The Hartree–Fock weight in diketene, from energy moments

Diketene, C₄H₄O₂, has the SMILES C=C1CC(=O)O1, whose order numbers its heavy atoms. The conformer taken has these (x, y, z) in Å and their images under x → −x: C1 (0, 0.61, −1.69), C2 (0, 0.30, −0.40), C3 (0, −0.91, 0.50), C4 (0, 0.16, 1.60), O5 (0, 0.23, 2.79), O6 (0, 1.21, 0.68), H on C1 (0, 1.64, −2.02), H on C1 (0, −0.17, −2.44), H on C3 (−0.89, −1.54, 0.48). Ĥ is the Coulomb Hamiltonian of 8 electrons (36 more are frozen) in 8 orbitals: 17a′² 3a″² 18a′² 4a″² of Hartree–Fock (RHF) in cc-pVDZ, and the span of their 4 most occupied MP2 natural virtuals. Its rounded integrals define a finite-basis problem, not the continuum one. Energies are in mEh, with totals counted from E(RHF) = −303.508 Eh. The Fock levels are 17a′ −529 (31% on O6), 3a″ −520 (53% on O5), 18a′ −457 (59% on O5), 4a″ −373 (50% on C1), 5a″ 252 (49% on C2), 6a″ 355 (57% on C4), 19a′ 707 and 20a′ 895. Percentages are uncertified weights of orbitals on atoms and, below, of vectors in excitations i → a of the RHF determinant (only the largest are listed).

ψ is the lowest of 900 ¹A′ states (in Cs), with energy E₀. Bound w = |⟨Φ|ψ⟩|², for the RHF determinant Φ, from its Lanczos coefficients a_k (diagonal) and b_k, which encode its energy moments, and a sharp floor under the second level. Bounds are rounded outwards. Widths are taken from the printed bounds; other table entries, intermediate steps and diagnostics use unrounded values.

As exceptions, (V/D)², the share of the variance and the share of the slack come from the printed numbers.

The second ¹A′ level (95% 4a″ → 5a″), rounded down, is β = 382. A verified Cholesky factorization of Ĥ − β plus a rank-one term proves that only ψ lies below it (this step needs the whole matrix, and is not timed below). So w is Φ's whole weight below 382. These are the heaviest excitations in ψ, each with the norm V and mean energy D of its part of ĤΦ, and the first-order weight (V/D)² (all uncertified):
excitation | coupling V | energy D | (V/D)² | weight in ψ
4a″² → 5a″² | 113 | 684 | 0.027 | 0.026
3a″² → 6a″² | 123 | 1128 | 0.012 | 0.0086
3a″ 18a′ → 6a″ 19a′ | 146 | 1579 | 0.0085 | 0.0057
3a″ 4a″ → 5a″² | 48 | 1010 | 0.0023 | 0.0039
3a″ 4a″ → 6a″² | 53 | 1207 | 0.0019 | 0.0020

Their V² make up 60% of the variance, b₁² = 301.13². With a₁ = 0, Cantelli's inequality gives w ≥ 382²/(382² + 301.13²) ≈ 0.616. Next, a₂ = 1597.11, so the Ritz values are 798.555 ∓ √(798.555² + 301.13²) = −54.89 and 1652.00. As E₀ is below the first, averaging (Ĥ − 1652.00)² in Φ gives w ≤ (301.13² + 1652.00²)/1706.89² ≈ 0.968 (Gauss). For the other side, the pivots of the Lanczos matrix minus β start from d₁ = −382, with d₂ = 1597.11 − 382 + 301.13²/382 = 1452.5. Closing the chain with a* = β + b₂²/d₂ = 382 + 641.13²/1452.5 = 665.0 makes β an eigenvalue, with the levels −80.5, 382 and 1960.6 (Gauss–Radau) and the lowest eigenvector (1, −0.2674, 0.2299). No spectrum with these moments has less weight below β (Chebyshev–Markov–Stieltjes), so w ≥ 1/(1 + 0.2674² + 0.2299²) ≈ 0.889.

Repeating this for 8 steps (9 ms to find a_k and b_k), the lowest levels also enclose E₀ (Lehmann, Ritz). The last column uses the uncertified w = 0.94297:
k | a_k | b_k | d_k | a* | E₀ ≥ | E₀ ≤ | w ≥ | w ≤ | width/(1 − w)
1 | 0 | 301 | −382 | 145 | −237.4 | 0 | 0.616 | 1 | 6.7
2 | 1597 | 641 | 1452 | 665 | −80.6 | −54.8 | 0.889 | 0.968 | 1.4
3 | 1854 | 1109 | 1189 | 1416 | −70.2 | −62.7 | 0.923 | 0.954 | 0.54
4 | 2782 | 1069 | 1366 | 1220 | −67.4 | −65.4 | 0.935 | 0.946 | 0.19
5 | 3399 | 1344 | 2180 | 1210 | −66.37 | −65.90 | 0.9408 | 0.9438 | 0.053
6 | 3370 | 1508 | 2160 | 1435 | −66.14 | −66.01 | 0.94235 | 0.94327 | 0.016
7 | 3405 | 1437 | 1969 | 1431 | −66.080 | −66.044 | 0.94278 | 0.94308 | 0.0053
8 | 3677 | 1511 | 2246 | 1399 | −66.0624 | −66.0530 | 0.942927 | 0.943013 | 0.0015

At k = 3, 64% of the slack is in the lower bound, whose spectrum puts 0.049 at 382. The true second level has 0.00055, and the heaviest excited levels have 0.029 at 641 (87% 4a″² → 5a″²), 0.0027 at 959 (32% 3a″ 4a″ → 5a″ 6a″) and 0.0037 at 1747 (25% 18a′² → 19a′²), uncertified. Lowering β to 158 or 24 would leave w ≥ 0.856 or 0.575. Knowing E₀ = −66.06 would give Eckart's w ≥ 382/448.06 ≈ 0.852, and Gordon's w ≤ 1/(1 + (66.06/301.13)²) ≈ 0.955, and then [0.931, 0.946] at k = 2, [0.9394, 0.9434] at k = 3 and [0.94218, 0.94308] at k = 4.

Varying C4–O5 (moving its two sides rigidly), with new orbitals each time:
C4–O5 | b₁ | a₂ | b₂ | β | w ≥ (Cantelli) | w at k = 2 | w later | heaviest excitation
1.00 Å | 298 | 1920 | 761 | 385 | 0.625 | [0.901, 0.978] | [0.9507, 0.9547] at k = 5 | 2.7% 4a″² → 5a″²
1.19 Å | 301 | 1597 | 641 | 382 | 0.616 | [0.889, 0.968] | [0.9408, 0.9438] at k = 5 | 2.6% 4a″² → 5a″²
1.40 Å | 334 | 1602 | 680 | 357 | 0.533 | [0.855, 0.962] | [0.9274, 0.9314] at k = 5 | 2.0% 4a″² → 5a″²
1.60 Å | 458 | 1973 | 911 | 235 | 0.208 | [0.683, 0.954] | [0.9030, 0.9053] at k = 7 | 1.3% 4a″² → 5a″²
1.90 Å | 408 | 2044 | 940 | 66 | 0.025 | [0.362, 0.965] | [0.9024, 0.9067] at k = 8 | 2.5% 4a″² → 5a″²

So w falls at each step up to 1.60 Å.